Sums of squares for the gap of a 5-state chain with a matrix-product ground state

On an infinite chain with the states |0⟩, |1⟩, |2⟩, |3⟩, |4⟩, Ω has amplitudes ⋯A(s₁)A(s₂)⋯, where
A(0) = [[0,0,1], [1,0,0], [0,1,0]]
A(1) = [[0,1,0], [0,0,1], [−1,0,0]]
A(2) = [[0,1,0], [0,0,1], [1,0,0]]
A(3) = [[1,0,0], [0,1,0], [0,0,1]]
A(4) = [[0,0,1], [−1,0,0], [0,1,0]]
In H = Σhᵢ, each h projects 2 adjacent sites on the kernel of their density matrix in Ω. Bound the bulk gap Δ.

All bounds are rounded outwards (lower ones down, upper ones up). The percentage width comes from the printed bounds.

The entries of A(s₁)A(s₂) give the 2-site states that occur in Ω:
(1,1): −|01⟩ + |02⟩ + |10⟩ − |14⟩ + |20⟩ − |24⟩ + |33⟩ − |41⟩ + |42⟩
(1,2): |00⟩ + |04⟩ + |13⟩ + |23⟩ + |31⟩ + |32⟩ + |40⟩ + |44⟩
(1,3): |03⟩ + |11⟩ + |12⟩ + |21⟩ + |22⟩ + |30⟩ + |34⟩ + |43⟩
(2,1): |03⟩ − |11⟩ + |12⟩ − |21⟩ + |22⟩ + |30⟩ − |34⟩ − |43⟩
(2,2): |01⟩ + |02⟩ + |10⟩ + |14⟩ + |20⟩ + |24⟩ + |33⟩ − |41⟩ − |42⟩
(2,3): |00⟩ + |04⟩ + |13⟩ + |23⟩ + |31⟩ + |32⟩ − |40⟩ − |44⟩
(3,1): |00⟩ − |04⟩ − |13⟩ + |23⟩ − |31⟩ + |32⟩ + |40⟩ − |44⟩
(3,2): |03⟩ − |11⟩ − |12⟩ + |21⟩ + |22⟩ + |30⟩ + |34⟩ + |43⟩
(3,3): |01⟩ + |02⟩ − |10⟩ − |14⟩ + |20⟩ + |24⟩ + |33⟩ + |41⟩ + |42⟩
They span 9 of 25 dimensions. Products of length 2 span all 3×3 matrices and 3 sites have exactly 9 zero-energy states. So on any longer stretch those differ only by their end indices, and Ω is the infinite chain's only one. The range of h, split into the parts P that it does not mix, is the orthogonal complement, spanned by these orthogonal vectors (squared norms in brackets):
P₁: φ₁ = |00⟩ − |23⟩ (2); φ₂ = |04⟩ − |13⟩ (2); φ₃ = |31⟩ − |32⟩ + |40⟩ − |44⟩ (4); φ₄ = |00⟩ − |04⟩ − |13⟩ + |23⟩ + |31⟩ − |32⟩ − |40⟩ + |44⟩ (8); φ₅ = |00⟩ + |04⟩ + |13⟩ + |23⟩ − 2|31⟩ − 2|32⟩ (12)
P₂: φ₆ = |01⟩ − |24⟩ (2); φ₇ = |02⟩ − |20⟩ (2); φ₈ = |10⟩ + |41⟩ (2); φ₉ = |14⟩ + |42⟩ (2); φ₁₀ = |02⟩ + |20⟩ − 2|33⟩ (6); φ₁₁ = 3|01⟩ − 2|02⟩ + 3|10⟩ − 3|14⟩ − 2|20⟩ + 3|24⟩ − 2|33⟩ − 3|41⟩ + 3|42⟩ (66)
P₃: φ₁₂ = |03⟩ − |22⟩ (2); φ₁₃ = |21⟩ − |34⟩ (2); φ₁₄ = |11⟩ − |12⟩ + |30⟩ − |43⟩ (4); φ₁₅ = |03⟩ + |11⟩ − |12⟩ − |21⟩ + |22⟩ − |30⟩ − |34⟩ + |43⟩ (8); φ₁₆ = |03⟩ + |21⟩ + |22⟩ − 2|30⟩ + |34⟩ − 2|43⟩ (12)

The transfer map E(X) = ΣA(s)XA(s)ᵀ is [[1,2,2], [2,1,2], [2,2,1]] on X₁₁,X₂₂,X₃₃ and [[1,2,0], [0,1,0], [0,2,1]] on X₁₂,X₂₃,X₃₁ (likewise transposed). From (x + 1)²(x − 1)⁶(x − 5) = 0 its top eigenvalue is λ = 5, with left eigenvector L = diag(1, 1, 1) and right R = diag(1, 1, 1). The next in modulus is 1, so the correlation length is 0.621.

Upper bound. Superpose, with phases zˣ = e^(ikx), the states in which site x has B in place of A, where B(0) = 3e₂₂, B(1) = 0, B(2) = 2e₂₁ + 2e₃₂, B(3) = e₁₂ + e₂₃ + e₃₁, B(4) = e₁₁ in matrix units eᵢⱼ. A term of H feels only the copies with B under it, and each φ contributes:
φ | N = ⟨φ|BA + zAB⟩ | tr(N†LNR)/‖φ‖²
φ₁ | −ze₁₃ + (1−z)e₂₁ + (−2+2z)e₃₂ | 11/2 − 5 cos k
φ₂ | −ze₁₃ − 3e₂₁ + ze₃₂ | 11/2
φ₃ | (−2−z)e₂₁ + ze₃₂ | 3/2 + cos k
φ₄ | (6−4z)e₂₁ + 2e₃₂ | 7 − 6 cos k
φ₅ | (−4+2z)e₁₃ + (2−z)e₂₁ + (−2−z)e₃₂ | 5/2 − (4/3) cos k
φ₆ | e₂₃ + (2−z)e₃₁ | 3 − 2 cos k
φ₇ | −ze₁₂ + e₂₃ + (−2+2z)e₃₁ | 5 − 4 cos k
φ₈ | (1+3z)e₁₂ | 5 + 3 cos k
φ₉ | (1+2z)e₁₂ + ze₃₁ | 3 + 2 cos k
φ₁₀ | (−2+3z)e₁₂ + (3−2z)e₂₃ | 13/3 − 4 cos k
φ₁₁ | (−2+3z)e₁₂ + (3−2z)e₂₃ + (−12+6z)e₃₁ | 103/33 − (28/11) cos k
φ₁₂ | −ze₁₁ + (1−z)e₂₂ + (−2+z)e₃₃ | 4 − 3 cos k
φ₁₃ | (1−z)e₁₁ + e₂₂ + e₃₃ | 2 − cos k
φ₁₄ | −3ze₁₁ + (1+2z)e₂₂ + (1−z)e₃₃ | 4 + (1/2) cos k
φ₁₅ | (1+z)e₁₁ + (1−3z)e₂₂ + (−2+2z)e₃₃ | 5/2 − (3/2) cos k
φ₁₆ | (−5+2z)e₁₁ + (6−z)e₂₂ + (3−z)e₃₃ | 19/3 − (19/6) cos k
The sum 4243/66 − (595/22) cos k, over λ²tr(LR) = 75, is the energy per site: 1229/2475 at k = 0. Copies 0,1,2,3 sites apart overlap by 7/5, 6/25, 46/125, 86/625, and the Fourier sum of all overlaps is the squared norm per site, 3. So Δ ≤ 0.166. The single mode Σₓe^(ikx)(Oₓ − ⟨O⟩)Ω with O = |0⟩⟨2| and k = 0 gives 623/825. Optimizing B on 1, 2, 3 sites (36, 180, 900 parameters, 7 s) gives Δ ≤ 0.119, 0.0959, 0.0939 at k = 0.

Lower bounds. Let εₘ be the least nonzero level of m consecutive terms with open ends. Terms more than 1 apart commute, so their products are ≥ 0, and ‖h‖ ≤ 1. Squaring the block and adding its translates, as Knabe did, then gives Δ ≥ (mεₘ − 1)/(m − 1), which no length below makes positive. More flexibly, a semidefinite program makes Σᵢⱼhᵢhⱼ/(m − |i − j|) − γΣhᵢ/m + Y⊗1 − 1⊗Y ≥ 0 on the block, where Y acts on the excited states of m − 1 terms, within each class of strings that they connect. Over all translates Y cancels and only distant products are missing, so H² ≥ γH and Δ ≥ γ.
m | largest matrix | εₘ ≥ | unknowns in Y | γ | seconds
2 | 42 | 0.1018 | 51 | fails (≈ −0.53) | 0.05
3 | 209 | 0.0861 | 2301 | 0.0605 | 6

What mattered at m = 3. Each version of that inequality is limited by a worst block state (uncertified), whose products at distance 0, 1, … add up to about the best γ, in units of its energy. With Y = 0 it has 36, 53, 11% of its energy on successive terms, whereas Y forces equal shares.
version | % of its energy in the leading parts of h | products by distance | γ
Y = 0 | P₂: 50, P₁: 25, P₃: 25 | 1.000, −1.388, 0.070 | none
no products beyond distance 1 | P₂: 54, P₁: 23, P₃: 23 | 1.000, −1.194 | none
full | P₂: 54, P₁: 23, P₃: 23 | 1.0000, −1.0646, 0.1251 | 0.0605
The best trial state puts 25, 50, 25% of its energy in P₁, P₂, P₃ (averaged over 2 degenerate ones).

So 0.0605 ≤ Δ ≤ 0.0939, a width of 36% of the upper bound. A ring of 6 sites has gap 0.0879 (uncertified).